Raising a lower bound with cutting planes, one fixed square at a time: two C–C π bonds and one lone pair of the cation C#C[SH2+] with its C1–C2 bond stretched to 1.55 Å

The cation C₂H₃S⁺ (SMILES C#C[SH2+], with its heavy atoms numbered from the left), with its C1–C2 bond stretched from 1.20 to 1.55 Å. Its heavy atoms lie in the xy plane. We keep 6 electrons in 5 localized RHF/cc-pVDZ orbitals, and freeze the other 24. Filled in the mean field: 1 = sp(S), 2 = πz(C1–C2), 3 = π(C1–C2). Empty: 4 = πz*(C1–C2), 5 = π*(C1–C2).

Let a_p and b_p remove an up and a down electron from orbital p, and E_pq = a_p†a_q + b_p†b_q. Then H = Σ h_pq E_pq + ½ Σ (pq|rs) (E_pq E_rs − δ_qr E_ps) is defined by these rounded integrals, with h_pq = h_qp and (pq|rs) = (qp|rs) = (rs|pq). Any others are set to zero. That can drop small repulsion integrals, apart from their mean field, which we add to h. With that and the rounding, this H is only a model of the active space. Energies are in millihartree.
h11 = −2336, h22 = −2195, h33 = −2144, h44 = −1950, h55 = −1996, h13 = 56, h15 = −23, h24 = 136, h35 = 167
(11|11) = 599, (11|22) = 216, (11|33) = 198, (11|44) = 187, (11|55) = 210, (22|22) = 430, (22|33) = 388, (22|44) = 423, (22|55) = 407, (33|33) = 425, (33|44) = 410, (33|55) = 441, (44|44) = 494, (44|55) = 439, (55|55) = 478
(13|13) = 3, (15|15) = 8, (23|23) = 16, (24|24) = 132, (25|25) = 13, (34|34) = 14, (35|35) = 146, (45|45) = 19
(11|15) = −44, (11|24) = −47, (11|35) = −49, (22|13) = −6, (22|15) = 18, (22|24) = −42, (22|35) = −37, (33|15) = 23, (44|13) = 2, (44|15) = 23, (44|24) = 44, (44|35) = 39, (55|13) = −2, (55|15) = 25, (55|24) = −4, (55|35) = −4
(13|24) = 12, (13|35) = 15, (14|23) = 2, (14|45) = 2, (15|24) = 3, (15|35) = 3, (23|25) = −4, (23|45) = 15, (24|35) = 113, (25|34) = 13, (34|45) = 5

E₀ is the lowest energy of this finite-basis H for 6 electrons with total spin 0. ⟨H⟩ is linear in the moments γ_pq = ⟨E_pq⟩ and Γ(pq|rs) = ⟨E_pq E_rs⟩ − δ_qr γ_ps, the spin-free one- and two-electron reduced density matrices (RDMs). As H is real, we can take the state to be real, with γ_pq = γ_qp and Γ(pq|rs) = Γ(rs|pq) = Γ(qp|sr). Minimizing ⟨H⟩ over all values of the moments that meet a chosen set of necessary conditions is a semidefinite program, and gives a lower bound (the variational 2-RDM method, or bootstrap).

Our operators are the excitations E_pq, the triplet excitations M_pq = √6 b_p†a_q, the singlet pairs S_pq = b_q a_p + b_p a_q, the triplet pairs T_pq = √6 a_q a_p, the hole pairs S† and T†, and c_p = √2 a_p and c†. The square roots only clear fractions. Averaging a state over all directions of its spin leaves γ and Γ unchanged, so we always do so, for trial states too. Then γ and Γ determine the averages of our operators' products, through ⟨a_p†a_q⟩ = γ_pq/2, ⟨a_p†b_r†b_s a_q⟩ = [2Γ(pq|rs) + Γ(ps|rq)]/6 and ⟨a_p†a_r†a_s a_q⟩ = [Γ(pq|rs) − Γ(ps|rq)]/6, and the same with a and b exchanged.

The N-representability conditions that we impose are:
- Sum rules, two for the number of electrons and one for the total spin: Σ γ_pp = 6, Σ_r Γ(pq|rr) = 5γ_pq and Σ_r Γ(pr|rq) = −γ_pq.
- The square O†O has ⟨O†O⟩ ≥ 0 for every real combination O of the operators in a chosen basis, so that their moment matrix ⟨A†B⟩ is positive semidefinite. It has a block for each type of operator, and the constant 1 counts as type E. Complete blocks give the P (S, T), Q (S†, T†) and G (E, M) conditions.

For a cubic operator O, the three-body terms cancel in the anticommutator {O†, O} = O†O + OO†, which we take as its square. So ⟨{O†, O}⟩ ≥ 0 is one more condition on the same moments (Erdahl). Cubic operators in the basis get blocks of their own, with entries ⟨{A†, B}⟩. The blocks Ec and Ma hold the products E_pq c_r (spin 1/2) and M_pq a_r (spin 3/2), and if complete they give the T2 condition. Sc and Ta hold S_pq c_r (spin 1/2) and T_pq a_r (spin 3/2), and give T1. Not all are independent, as S_pq c_r + S_qr c_p + S_rp c_q = 0.

This H is small enough to diagonalize, so we do that first. To make a trial state, we take the main kets of the exact lowest state, and optimize and round their amplitudes. This trial state, which we don't normalize, gives an upper bound. In its kets, pq creates the singlet pair a_p†b_q† + a_q†b_p†, and pp creates a_p†b_p†.
ψ = 200|11 22 33⟩ − 42|11 22 55⟩ − 40|11 33 44⟩ + 17|11 44 55⟩ + 16|11 24 33⟩ − 13|11 24 35⟩ + 12|11 23 45⟩ − 9|11 22 35⟩ − 6|11 22 44⟩ − 5|11 33 55⟩ + 4|11 35 44⟩ + 2|13 22 55⟩ − 2|15 22 33⟩ − |13 44 55⟩ − |15 24 33⟩
Its energy is U ≈ −8827.025, and its correlation energy, counted from its first ket, is 101. The orbitals hold 2.00, 1.86, 1.86, 0.14 and 0.14 electrons. By the gap we mean U minus the lower bound, and by a gain or loss a rise or fall of the lower bound. We also use E₀ to judge our progress and decide when to stop.

We start with every linear and quadratic operator in the basis. The bound is then −8832.93.

Instead of enlarging the basis, we now add cutting planes: single conditions ⟨{O†, O}⟩ ≥ 0, in which O has up to 6 terms with fixed coefficients. The most violated cut on a few operators is the lowest eigenvector of their moment matrix at the minimizer. We also try 1 − θ times that matrix plus θ times the trial state's, which favours an O that nearly annihilates ψ. The eigenvectors are scaled and rounded to integers.

If the square averages to −v at the minimizer and to s in ψ, then moving the minimizer a fraction v/(v + s) of the way to ψ satisfies the cut. So its gain has the ceiling gap × v/(v + s). At each step we search the cubic operators for small sets that give a violated cut, and shortlist up to ten by cheap estimates that use ψ. We make their cuts for θ = 0, 0.5, 0.8 and 0.95, and discard any that the minimizer satisfies. We try the rest by solving again, and keep the best. Those that we show or work through are picked afterwards: the winner, and a random sample that favours cuts from the same set. Choices are made before rounding, and ties or very near ties are broken arbitrarily. Gains, losses and computed bounds follow from the rounded gaps, so a very small gain or loss shows as zero. Moments, matrix entries, weights and other diagnostics are each rounded from unrounded values, so they can disagree in the last digits, or show as zero when small. Numbers are computed in floating point unless they are called proved. Proved bounds are rounded outwards, and the windows between them come from the printed numbers, as do percentages. By the minimizer we mean the optimal moments, taken near their analytic centre if they aren't unique.

The dual solution is a certificate: it writes ⟨H⟩ as the bound plus nonnegative terms, such as weighted squares. A term's slack is its value in ψ, so the slacks add up to the gap and show where the bound, or ψ, falls short. In a tight certificate, an operator's square can therefore have a large weight only if the operator nearly annihilates ψ. A certificate's split into squares isn't unique, so squares that we quote in different places can come from different splits.

Step 1. The gap is 5.90. We try 17 cuts, and show 7.
The minimizer has Γ(24|53) = 0.16 (0.12 in ψ; coefficient 226 in ⟨H⟩, counting every term with this moment) and Γ(44|44) = 0.094 (0.085 in ψ). For A = M44a5, B = M23a4 and C = M24a5,
⟨{A†, A}⟩ = 3γ44 − 3Γ(44|44) − Γ(44|55) − 2Γ(45|54) = 0.068
⟨{A†, B}⟩ = Γ(23|54) + 2Γ(24|53) = 0.1654, ⟨{B†, B}⟩ = 3γ22 − 2Γ(22|33) − 2Γ(22|44) − Γ(23|32) − Γ(24|42) + Γ(33|44) − Γ(34|43) = 0.536
⟨{A†, C}⟩ = 3γ24 − 3Γ(24|44) − 2Γ(24|55) − Γ(25|54) = 0.432, ⟨{B†, C}⟩ = 2Γ(22|35) + Γ(23|52) + Γ(34|45) − Γ(35|44) = −0.12, ⟨{C†, C}⟩ = 3γ22 − 2Γ(22|44) − 2Γ(22|55) − Γ(24|42) − Γ(25|52) + Γ(44|55) − Γ(45|54) = 5.12
In ψ, these entries are 0.0772; 0.1197, 0.45; 0.437, −0.172, 5.23.
θ | O | ⟨{O†, O}⟩ | in ψ | ceiling | gain
0 | 10A − 3B − C | −2.5 | 0.05 | 5.8 | 0.66
0.95 | 32A − 10B − 3C | −27 | 0.3 | 5.8 | 0.73
0 | 10 E34c2 + E34c4 | −1.7 | 0.62 | 4.3 | 0.22
0.8 | 11 E52c4 − E52c2 | −2.1 | 0.69 | 4.4 | 0.21
0.5 | 8 S25c4 − 7 S24c5 + 3 S44c3 − S44c5 | −4.2 | 0.06 | 5.8 | 0.56
0.5 | 10 S25c3 − 9 S35c2 + 4 S33c4 − S33c2 | −5.5 | 0.48 | 5.4 | 0.35
0.8 | 22 S25c4 − S44c5 | −8.5 | 0.19 | 5.8 | 0.15
We keep the square of 32 M44a5 − 10 M23a4 − 3 M24a5. To see why M44a5 and M24a5 go together, note that (M44a5)†|11 24 33⟩ = (M24a5)†|11 22 33⟩. These kets have amplitudes 16 and 200 in ψ, so they cancel in the adjoint of M44a5 − 0.08 M24a5. Its square averages to 0.041 in ψ, against 0.077 for M44a5 alone.

Step 2. The gap is 5.17. We try 23 cuts, and show 7.
Slack in each block or other part of the certificate, leaving out any that rounds to zero: E 3.6, M 1.0, S 0.3, S† 0.1, T† 0.2.
The minimizer has Γ(33|44) = 0.219 (0.202 in ψ) and Γ(44|55) = 0.075 (0.067 in ψ). For A = M43a5 and B = M52a5,
⟨{A†, A}⟩ = 3γ44 − 2Γ(33|44) + Γ(33|55) − Γ(34|43) − Γ(35|53) − 2Γ(44|55) − Γ(45|54) = −0.0067
⟨{A†, B}⟩ = −2Γ(23|45) − Γ(25|43) = 0.065, ⟨{B†, B}⟩ = 3γ55 − Γ(22|55) − 2Γ(25|52) − 3Γ(55|55) = 0.22
In ψ, these entries are 0.00907; 0.0356, 0.175.
θ | O | ⟨{O†, O}⟩ | in ψ | ceiling | gain
0 | 3A − B | −0.23 | 0.043 | 4.4 | 0.27
0.5 | 4A − B | −0.41 | 0.035 | 4.8 | 0.44
0.95 | 5A − B | −0.60 | 0.046 | 4.8 | 0.41
0.5 | 27 E25c3 + 8 E34c3 + 5 E23c3 + 4 E33c4 − E53c2 | −13 | 4.3 | 3.9 | 0.20
0.95 | 8 M23a5 − 7 M54a5 − 3 M22a4 + M53a4 | −3.3 | 0.13 | 5.0 | 0.30
0.95 | 27 M32a4 + 12 M44a5 − M24a5 | −26 | 0.1 | 5.2 | 0.44
0.95 | 4 S44c2 − S35c4 | −0.57 | 0.021 | 5.0 | 0.52
We keep the square of 4 S44c2 − S35c4. Since S44c2 takes an electron from the nearly empty πz*(C1–C2), and its adjoint puts an electron into the nearly full πz(C1–C2), both nearly annihilate ψ, and its square averages to only 0.011 there.

Step 3. The gap is 4.65. We try 24 cuts, and show 7.
Terms with most slack, taking at most one from each block: the square of E35 + 0.73 E24 + 0.36 E53 + 0.33 E42 + … with weight 165 has 2.9; the square of M24 − 0.5 M35 − 0.2 M13 − 0.17 M42 + … with weight 25 has 0.6.
The minimizer has Γ(24|53) = 0.16 (0.12 in ψ; coefficient 226 in ⟨H⟩) and γ55 = 0.147 (0.135 in ψ). For A = S35c2, B = S25c3, C = S33c4 and D = S33c2,
⟨{A†, A}⟩ = 4 − 2γ22 − 2γ33 − 2γ55 + Γ(22|33) + Γ(22|55) + 2Γ(33|55) + 2Γ(35|53) = 0.1951
⟨{A†, B}⟩ = −2 + γ22 + γ33 + γ55 − Γ(22|55) + Γ(23|32) − Γ(25|52) − Γ(33|55) − Γ(35|53) = −0.02894, ⟨{B†, B}⟩ = 4 − 2γ22 − 2γ33 − 2γ55 + Γ(22|33) + 2Γ(22|55) + 2Γ(25|52) + Γ(33|55) = 0.0001
⟨{A†, C}⟩ = 2Γ(24|53) = 0.3184, ⟨{B†, C}⟩ = −2Γ(23|54) − 2Γ(24|53) = −0.0445, ⟨{C†, C}⟩ = 8 − 8γ33 − 4γ44 + 4Γ(33|33) + 4Γ(33|44) = 0.6304
⟨{A†, D}⟩ = −4γ35 + 2Γ(22|35) + 4Γ(33|35) = −0.355, ⟨{B†, D}⟩ = 2γ35 − 2Γ(22|35) − 2Γ(23|52) − 2Γ(33|35) = 0.161, ⟨{C†, D}⟩ = −4γ24 + 4Γ(24|33) = 0.439, ⟨{D†, D}⟩ = 8 − 4γ22 − 8γ33 + 4Γ(22|33) + 4Γ(33|33) = 6.90
In ψ, these entries are 0.14223; −0.012047, 0.00505; 0.24457, 0.00518, 0.6256; −0.3745, 0.1624, 0.4429, 7.005.
θ | O | ⟨{O†, O}⟩ | in ψ | ceiling | gain
0 | 8A − 7B − 5C + D | −2.5 | 1.4 | 3.0 | 0.11
0.5 | 9A − 8B − 5C + D | −2.9 | 0.86 | 3.6 | 0.09
0.8 | 10A − 6B − 5C + D | −2.3 | 0.48 | 3.8 | 0.07
0.95 | 22B + 18A − 8C + D | −1.2 | 0.35 | 3.6 | 0.03
0 | 10 M22a3 + 4 M42a5 + M42a3 | −1.3 | 0.46 | 3.4 | 0.07
0.5 | 13 M54a5 + 5 M32a5 + M34a5 | −2.3 | 0.78 | 3.5 | 0.09
0.95 | 24 S35c2 − 11 S33c4 + 2 S33c2 | −5.3 | 1.1 | 3.9 | 0.04
We keep the square of 8 S35c2 − 7 S25c3 − 5 S33c4 + S33c2. Since S25c3 takes an electron from the nearly empty π*(C1–C2), and its adjoint puts an electron into the nearly full π(C1–C2), both nearly annihilate ψ, and its square averages to only 0.0051 there.

Step 4. The gap is 4.54. We try 28 cuts, and show 7.
The minimizer has Γ(22|22) = 1.796 (1.813 in ψ) and Γ(24|53) = 0.156 (0.122 in ψ; coefficient 226 in ⟨H⟩). For A = S22c4, B = S35c2, C = S35c4 and D = S55c2,
⟨{A†, A}⟩ = 8 − 8γ22 − 4γ44 + 4Γ(22|22) + 4Γ(22|44) = 0.015
⟨{A†, B}⟩ = −2Γ(23|45) − 2Γ(25|43) = 0.071, ⟨{B†, B}⟩ = 4 − 2γ22 − 2γ33 − 2γ55 + Γ(22|33) + Γ(22|55) + 2Γ(33|55) + 2Γ(35|53) = 0.195
⟨{A†, C}⟩ = 4Γ(23|25) = −0.008, ⟨{B†, C}⟩ = −2γ24 + Γ(24|33) + Γ(24|55) = 0.001, ⟨{C†, C}⟩ = 4 − 2γ33 − 2γ44 − 2γ55 + Γ(33|44) + 2Γ(33|55) + 2Γ(35|53) + Γ(44|55) = 0.192
⟨{A†, D}⟩ = −4Γ(25|45) = 0.006, ⟨{B†, D}⟩ = −4γ35 + 2Γ(22|35) + 4Γ(35|55) = 0.151, ⟨{C†, D}⟩ = 2Γ(24|53) = 0.311, ⟨{D†, D}⟩ = 8 − 4γ22 − 8γ55 + 4Γ(22|55) + 4Γ(55|55) = 0.624
In ψ, these entries are 0.0105; 0.0361, 0.142; −0.012, 0.000, 0.142; 0.014, 0.146, 0.245, 0.627.
θ | O | ⟨{O†, O}⟩ | in ψ | ceiling | gain
0 | 5A − 3B − 3C + 2D | −0.94 | 0.19 | 3.8 | 0.04
0.5 | 8A − 4B − 3C + 2D | −1.8 | 0.17 | 4.1 | 0.05
0.8 | 7A − 3B − C + D | −1.0 | 0.04 | 4.4 | 0.05
0.95 | 11A − 4B − C + D | −2.0 | 0.05 | 4.4 | 0.05
0.5 | 14 M52a4 − 9 M22a3 + 4 M22a5 + 2 M23a4 − M42a3 | −4.2 | 0.42 | 4.1 | 0.04
0.8 | 7 M23a5 − 4 M54a5 − M32a3 + M53a4 | −0.89 | 0.057 | 4.3 | 0.05
0 | 3 S22c4 − S35c2 | −0.10 | 0.020 | 3.8 | 0.02
We keep the square of 11 S22c4 − 4 S35c2 − S35c4 + S55c2.

Step 5. The gap is 4.49. We try 22 cuts, and show 9.
The minimizer has Γ(25|52) = −0.140 (−0.121 in ψ; coefficient 13 in ⟨H⟩) and Γ(22|24) = 0.139 (0.153 in ψ; coefficient −84 in ⟨H⟩). For A = M22a4, B = M54a5 and C = M42a4,
⟨{A†, A}⟩ = 3γ22 − 3Γ(22|22) − Γ(22|44) − 2Γ(24|42) = 0.031
⟨{A†, B}⟩ = Γ(22|55) + 2Γ(25|52) = −0.055, ⟨{B†, B}⟩ = 3γ55 − Γ(44|55) − 2Γ(45|54) − 3Γ(55|55) = 0.071
⟨{A†, C}⟩ = 3γ24 − 3Γ(22|24) − 3Γ(24|44) = 0.002, ⟨{B†, C}⟩ = Γ(24|55) + 2Γ(25|54) = 0.020, ⟨{C†, C}⟩ = 3γ44 − Γ(22|44) − 2Γ(24|42) − 3Γ(44|44) = 0.03
In ψ, these entries are 0.0373; −0.0404, 0.0571; 0, 0.0202, 0.0373.
θ | O | ⟨{O†, O}⟩ | in ψ | ceiling | gain
0 | 3A + 2B − C | −0.16 | 0.036 | 3.7 | 0.03
0.5 | 4A + 3B − 2C | −0.34 | 0.048 | 3.9 | 0.03
0.8 | 5A + 4B − 2C | −0.53 | 0.056 | 4.1 | 0.03
0.95 | 7A + 6B − 3C | −1.1 | 0.10 | 4.1 | 0.02
0.5 | 7 M22a4 + 6 M54a5 − M53a4 | −1.1 | 0.14 | 4.0 | 0.04
0.5 | 11 M44a5 + 10 M53a5 − 9 M33a5 − 4 M42a5 − 3 M43a4 − M24a5 | −4.1 | 0.66 | 3.9 | 0.03
0.5 | 2 M32a4 + M33a5 | −0.021 | 0.0012 | 4.2 | 0.04
0.8 | 10 M53a5 − 3 M42a5 + M44a5 | −0.74 | 0.15 | 3.7 | 0.04
0 | 10 S25c3 + S55c2 | −0.72 | 0.17 | 3.6 | 0.02
We keep the square of 10 M53a5 − 3 M42a5 + M44a5.

Step 6. The gap is 4.45. We try 26 cuts, and show 8.
The minimizer has Γ(24|53) = 0.156 (0.122 in ψ; coefficient 226 in ⟨H⟩) and γ55 = 0.147 (0.135 in ψ). For A = S35c4, B = S55c2 and C = S55c4,
⟨{A†, A}⟩ = 4 − 2γ33 − 2γ44 − 2γ55 + Γ(33|44) + 2Γ(33|55) + 2Γ(35|53) + Γ(44|55) = 0.1772
⟨{A†, B}⟩ = 2Γ(24|53) = 0.3130, ⟨{B†, B}⟩ = 8 − 4γ22 − 8γ55 + 4Γ(22|55) + 4Γ(55|55) = 0.6597
⟨{A†, C}⟩ = −4γ35 + 2Γ(35|44) + 4Γ(35|55) = 0.301, ⟨{B†, C}⟩ = −4γ24 + 4Γ(24|55) = −0.391, ⟨{C†, C}⟩ = 8 − 4γ44 − 8γ55 + 4Γ(44|55) + 4Γ(55|55) = 6.91
In ψ, these entries are 0.14163; 0.24457, 0.6266; 0.3751, −0.442, 7.00.
θ | O | ⟨{O†, O}⟩ | in ψ | ceiling | gain
0 | 14A − 7B − C | −1.3 | 0.84 | 2.70 | 0.04
0.5 | 25A − 12B − 2C | −3.3 | 1.3 | 3.2 | 0.03
0.8 | 13A − 6B − C | −0.74 | 0.28 | 3.2 | 0.02
0.95 | 24A − 11B − 2C | −1.8 | 0.81 | 3.1 | 0.01
0 | 10 M52a5 + 9 M53a4 − 8 M32a3 − 6 M22a4 + 3 M32a5 + M52a3 | −2.9 | 1.2 | 3.1 | 0.06
0.8 | 12 M52a5 + 7 M53a4 + M32a3 + M52a3 | −0.71 | 0.23 | 3.4 | 0.02
0.95 | 33 S35c4 − 21 S55c2 + 18 S22c4 − 13 S45c3 − 5 S25c3 − 3 S55c4 | −17 | 0.4 | 4.3 | 0.01
0.8 | 20 S45c3 + 15 S55c2 + 13 S25c3 − 11 S35c4 + 2 S55c4 | −7.3 | 0.89 | 4.0 | 0.03
We keep the square of 10 M52a5 + 9 M53a4 − 8 M32a3 − 6 M22a4 + 3 M32a5 + M52a3.

Step 7. The gap is 4.39. We try 27 cuts, and show 8.
The minimizer has Γ(22|33) = 3.492 (3.525 in ψ) and Γ(34|43) = −0.133 (−0.121 in ψ; coefficient 14 in ⟨H⟩). For A = S34c2, B = S25c4 and C = S22c3,
⟨{A†, A}⟩ = 4 − 2γ22 − 2γ33 − 2γ44 + Γ(22|33) + Γ(22|44) + 2Γ(33|44) + 2Γ(34|43) = 0.01004
⟨{A†, B}⟩ = γ35 − Γ(22|35) − Γ(23|52) − Γ(34|45) − Γ(35|44) = 0.0013, ⟨{B†, B}⟩ = 4 − 2γ22 − 2γ44 − 2γ55 + Γ(22|44) + 2Γ(22|55) + 2Γ(25|52) + Γ(44|55) = 0.0117
⟨{A†, C}⟩ = 2γ24 − 2Γ(22|24) − 2Γ(23|34) − 2Γ(24|33) = −0.272, ⟨{B†, C}⟩ = 2Γ(25|34) = 0.15, ⟨{C†, C}⟩ = 8 − 8γ22 − 4γ33 + 4Γ(22|22) + 4Γ(22|33) = 6.87
In ψ, these entries are 0.011227; 0, 0.0112; −0.2778, 0.0133, 6.978.
θ | O | ⟨{O†, O}⟩ | in ψ | ceiling | gain
0 | 18A − 10B + C | −2.0 | 1.5 | 2.51 | 0.02
0.5 | 21A − 7B + C | −2.0 | 0.62 | 3.4 | 0.02
0.8 | 24A − 4B + C | −1.7 | 0.18 | 4.0 | 0.01
0.95 | 25A − 2B + C | −1.1 | 0.10 | 4.0 | 0.01
0.95 | 40 M32a4 − 26 M22a3 − 7 M42a5 + 4 M23a4 − 3 M42a3 | −13 | 0.4 | 4.3 | 0.01
0.95 | 6 M23a5 − 6 M42a4 + 5 M32a3 | −0.56 | 0.10 | 3.7 | 0.01
0 | 11 M42a4 − 9 M32a3 − 8 M33a4 − 4 M32a5 − M34a5 | −2.5 | 1.2 | 3.0 | 0.05
0.5 | 23 S34c2 + 19 S55c3 − 6 S25c4 − 3 S44c3 + S22c3 | −7.1 | 1.5 | 3.6 | 0.02
We keep the square of 11 M42a4 − 9 M32a3 − 8 M33a4 − 4 M32a5 − M34a5. Note that (M32a3)†|11 24 35⟩ = (M34a5)†|11 22 33⟩. These kets have amplitudes −13 and 200 in ψ, so they cancel in the adjoint of M32a3 + 0.065 M34a5. Its square averages to 0.033 in ψ, against 0.057 for M32a3 alone.

Step 8. The gap is 4.34. We try 25 cuts, and show 9.
The minimizer has γ22 = 1.855 (1.864 in ψ) and Γ(25|52) = −0.138 (−0.121 in ψ; coefficient 13 in ⟨H⟩). For A = M22a4, B = M23a5, C = M43a5 and D = M54a5,
⟨{A†, A}⟩ = 3γ22 − 3Γ(22|22) − Γ(22|44) − 2Γ(24|42) = 0.0309
⟨{A†, B}⟩ = Γ(23|45) − Γ(25|43) = −0.0194, ⟨{B†, B}⟩ = 3γ22 − 2Γ(22|33) − 2Γ(22|55) − Γ(23|32) − Γ(25|52) + Γ(33|55) − Γ(35|53) = 0.0087
⟨{A†, C}⟩ = 0, ⟨{B†, C}⟩ = 3γ24 − Γ(23|34) − 2Γ(24|33) − 2Γ(24|55) − Γ(25|54) = −0.0020, ⟨{C†, C}⟩ = 3γ44 − 2Γ(33|44) + Γ(33|55) − Γ(34|43) − Γ(35|53) − 2Γ(44|55) − Γ(45|54) = 0.0086
⟨{A†, D}⟩ = Γ(22|55) + 2Γ(25|52) = −0.0496, ⟨{B†, D}⟩ = −Γ(23|45) − 2Γ(25|43) = 0.0221, ⟨{C†, D}⟩ = −3Γ(34|54) = −0.012, ⟨{D†, D}⟩ = 3γ55 − Γ(44|55) − 2Γ(45|54) − 3Γ(55|55) = 0.0796
In ψ, these entries are 0.0373; −0.0171, 0.00816; 0, −0.00026, 0.0091; −0.0404, 0.01852, −0.0096, 0.0571.
θ | O | ⟨{O†, O}⟩ | in ψ | ceiling | gain
0 | 2A + B + C + D | −0.039 | 0.011 | 3.4 | 0.03
0.5 | 4A + 3B + 2C + 2D | −0.19 | 0.021 | 3.9 | 0.02
0.8 | 2A + 2B + C + D | −0.051 | 0.0035 | 4.1 | 0.01
0.95 | 4B + 3A + C + D | −0.12 | 0.007 | 4.1 | 0.01
0 | 9 M22a3 − 9 M32a4 − 5 M33a5 + 3 M42a5 + M42a3 | −1.9 | 0.29 | 3.8 | 0.01
0 | 10 S24c3 − 9 S55c3 + 6 S25c4 − 4 S22c5 + 2 S44c3 − S22c3 | −2.8 | 0.76 | 3.4 | 0.02
0 | 8 S22c4 − 7 S25c3 − 7 S44c2 + 4 S23c5 + S55c2 | −1.3 | 0.25 | 3.6 | 0.02
0.8 | 8 S33c5 + 7 S24c5 − 6 S25c4 − 3 S44c3 − S22c5 + S44c5 | −1.8 | 0.10 | 4.1 | 0.00
0.5 | 7 S44c2 + 2 S45c3 | −0.12 | 0.022 | 3.7 | 0.01
We keep the square of 2 M22a4 + M23a5 + M43a5 + M54a5.

Step 9. The gap is 4.31. We try 22 cuts, and show 7.
The minimizer has Γ(25|52) = −0.137 (−0.121 in ψ; coefficient 13 in ⟨H⟩) and γ55 = 0.146 (0.135 in ψ). For A = S25c4, B = S44c5 and C = S22c3,
⟨{A†, A}⟩ = 4 − 2γ22 − 2γ44 − 2γ55 + Γ(22|44) + 2Γ(22|55) + 2Γ(25|52) + Γ(44|55) = 0.01197
⟨{A†, B}⟩ = 2γ24 − 2Γ(24|44) − 2Γ(24|55) − 2Γ(25|54) = 0.2946, ⟨{B†, B}⟩ = 8 − 8γ44 − 4γ55 + 4Γ(44|44) + 4Γ(44|55) = 6.84
⟨{A†, C}⟩ = 2Γ(25|34) = 0.138, ⟨{B†, C}⟩ = 0, ⟨{C†, C}⟩ = 8 − 8γ22 − 4γ33 + 4Γ(22|22) + 4Γ(22|33) = 6.84
In ψ, these entries are 0.01123; 0.2776, 6.976; 0.013, 0, 6.98.
θ | O | ⟨{O†, O}⟩ | in ψ | ceiling | gain
0 | 40A − 2B − C | −4.8 | 7.4 | 1.70 | 0.01
0.5 | 20A − B | −0.16 | 0.36 | 1.33 | 0.00
0.5 | 9 M22a3 − 9 M32a4 + 3 M42a5 − M23a4 + M42a3 | −1.7 | 0.14 | 4.0 | 0.00
0 | 8 M32a4 − 7 M22a3 − 5 M42a5 − 4 M43a4 + 2 M23a4 − M42a3 | −2.0 | 0.57 | 3.4 | 0.00
0 | 19 M22a3 + 7 M42a5 + 2 M42a3 | −1.1 | 1.0 | 2.26 | 0.04
0.8 | 15 S24c5 + 15 S33c5 − 10 S25c4 − 7 S44c3 − 2 S22c5 + 2 S44c5 | −8.1 | 0.55 | 4.0 | 0.00
0 | 10 S24c5 + 9 S33c5 − 5 S44c3 − 2 S22c5 + S44c5 | −2.4 | 0.82 | 3.2 | 0.00
We keep the square of 19 M22a3 + 7 M42a5 + 2 M42a3. Note that M22a3|11 24 33⟩ = −M42a3|11 22 33⟩. These kets have amplitudes 16 and 200 in ψ, so they cancel in M22a3 + 0.08 M42a3. Its square averages to 0.041 in ψ, against 0.077 for M22a3 alone.

Step 10. The gap is 4.27. We try 29 cuts, and show 8.
The minimizer has γ44 = 0.144 (0.136 in ψ) and Γ(22|22) = 1.794 (1.813 in ψ). For A = S34c5, B = S22c4 and C = S44c2,
⟨{A†, A}⟩ = 4 − 2γ33 − 2γ44 − 2γ55 + 2Γ(33|44) + Γ(33|55) + 2Γ(34|43) + Γ(44|55) = 0.003
⟨{A†, B}⟩ = −2Γ(23|25) = 0.0107, ⟨{B†, B}⟩ = 8 − 8γ22 − 4γ44 + 4Γ(22|22) + 4Γ(22|44) = 0.009
⟨{A†, C}⟩ = 2Γ(25|43) = −0.006, ⟨{B†, C}⟩ = 4γ24 − 4Γ(22|24) − 4Γ(24|44) = 0.002, ⟨{C†, C}⟩ = 8 − 4γ22 − 8γ44 + 4Γ(22|44) + 4Γ(44|44) = 0.01
In ψ, these entries are 0.00445; 0.00596, 0.0105; −0.0009, 0, 0.0105.
θ | O | ⟨{O†, O}⟩ | in ψ | ceiling | gain
0 | 3A − 2B + C | −0.10 | 0.016 | 3.7 | 0.00
0.8 | 4A − 3B + C | −0.18 | 0.026 | 3.7 | 0.00
0.95 | 5A − 3B + C | −0.23 | 0.028 | 3.8 | 0.00
0.8 | 5 M23a5 − 5 M42a4 + 4 M32a3 | −0.43 | 0.074 | 3.6 | 0.00
0 | 10 M44a5 − 8 M33a5 − 5 M43a4 − 3 M42a5 − M24a5 | −1.3 | 1.1 | 2.31 | 0.02
0.95 | 40 S34c2 + 2 S22c3 + S24c5 | −1.2 | 0.78 | 2.59 | 0.00
0.8 | 3 S34c5 − 2 S22c4 | −0.066 | 0.011 | 3.7 | 0.00
0.5 | 31 S22c4 − 31 S34c5 − 8 S35c2 − S55c4 | −17 | 1.6 | 3.9 | 0.00
We keep the square of 10 M44a5 − 8 M33a5 − 5 M43a4 − 3 M42a5 − M24a5.

With 10 cuts, the bound is −8831.28 and the gap is 4.25. We stop here, because our limited search finds no candidate that gains much, though a wider one might. These are the cuts' weights in the final certificate, and what each is now worth:
step | gain when added | weight now | loss if removed now
1 | 0.73 | 0.0065 | 0.01
2 | 0.52 | 1.0 | 0.08
3 | 0.11 | 0 | 0.00
4 | 0.05 | 0.11 | 0.09
5 | 0.04 | 0.021 | 0.00
6 | 0.06 | 0.070 | 0.18
7 | 0.05 | 0.037 | 0.11
8 | 0.03 | 1.4 | 0.04
9 | 0.04 | 0.056 | 0.06
10 | 0.02 | 0.034 | 0.02
Putting the cuts' terms into the basis instead (29 more operators), so that the solver can choose the coefficients, leaves a gap of 4.09.

Completing every cubic block would leave a gap of 2.122.

The sum-of-squares certificate for the conditions that we chose, rounded to rational numbers and verified in exact arithmetic, proves E₀ ≥ −8831.28.

With the trial state, we have proved −8831.28 ≤ E₀ ≤ −8827.02, a window of 4.26, or 4.2% of ψ's correlation energy. Our earlier diagonalization gave E₀ ≈ −8827.14, so the lower bound is off by 4.14 and the upper by 0.12.